A particle in a convex quadrilateral

The vertices are A(0, 0), B(6, 0), C(7, 5) and D(6, 6). Bound the lowest eigenvalue λ of the continuum −∇² with hard walls.

Bounds are rounded outwards (lower ones down, upper ones up), and mean energies are rounded up. Gaps come from the printed bounds.

Each side has a linear function d that vanishes on it, and a point's distance from it is d/|∇d|.

side | function | length | value at (9/2, 2) | length/distance
AB | d₁ = y | 6 | 2 | 3
BC | d₂ = y + 30 − 5x | √26 | 19/2 | 52/19
CD | d₃ = 12 − x − y | √2 | 11/2 | 4/11
DA | d₄ = x − y | 6√2 | 5/2 | 24/5

The area is S = 21, the perimeter P = 20.999, and the last column adds up to Q = 10.900. As 4d₁ + d₂ + 5d₄ = 30, the inradius is R ≤ 30/(4 + √26 + 5√2) ≤ 1.856. With j = 2.4048255… the first zero of J₀, the classical inequalities for convex regions give:

name | inequality | bound
Hersch | λ ≥ (π/2R)² | 0.7162
Makai | λ ≥ (πP/4S)² | 0.6167
Faber–Krahn | λ ≥ πj²/S | 0.8651
Pólya–Szegő | λ ≤ j²Q/2S | 1.501
Pólya | λ ≤ (πP/2S)² | 2.468

Next, |∇ψ|² = (1/13)(2∂xψ + 3∂yψ)² + (1/13)(3∂xψ − 2∂yψ)². The longest chords in these directions are 2×(2, 3) (between D and (2, 0)) and (6/5)×(3, −2) (between B and (12/5, 12/5)). On a chord t×v, the squared derivative along v costs at least π²/t², so λ ≥ π²(1/52 + 25/468) ≥ 0.7170.

Barta's bound is the infimum of −∇²φ/φ for a positive φ. With φ = d₁^0.9 d₂^0.7 d₃^0.5 d₄ that ratio is

0.09/d₁² + 5.46/d₂² + 0.5/d₃² − 1.26/(d₁d₂) + 0.9/(d₁d₃) + 1.8/(d₁d₄) − 2.8/(d₂d₃) + 8.4/(d₂d₄).

Exact Bernstein coefficients on 17 triangles show it to be at least 0.76. At (4.8, 1.8), where d = (1.8, 7.8, 5.4, 3), it is 0.7633. This bound is below Faber–Krahn's.

Crouzeix–Raviart elements prove λ₂ ≥ 2.20, so Temple's bound is mean − variance/(2.20 − mean). The trial states are d₁d₂d₃d₄ times a polynomial. The mean energy and variance below belong to the polynomial that is best for Temple, and Rayleigh's upper bound has its own.

degree | terms | mean | variance | Temple | Rayleigh | gap/Rayleigh | time
0 | 1 | 1.465 | 1.65 | no bound | 1.465 | – | 4 ms
1 | 3 | 1.21002 | 0.15942 | 1.048 | 1.208 | 13% | 7 ms
2 | 6 | 1.201 | 0.0402 | 1.160 | 1.195 | 2.9% | 8 ms
4 | 15 | 1.2082 | 0.02324 | 1.1847 | 1.1901 | 0.45% | 10 ms
6 | 28 | 1.2051 | 0.0171 | 1.1879 | 1.1898 | 0.16% | 20 ms
8 | 45 | 1.2022 | 0.0137 | 1.1884 | 1.1898 | 0.12% | 40 ms

Lehmann–Goerisch with 471 quintic finite-element functions gives 1.189704 ≤ λ ≤ 1.189705. At C, with 123.7°, ψ grows as r^1.46, but these polynomials as r².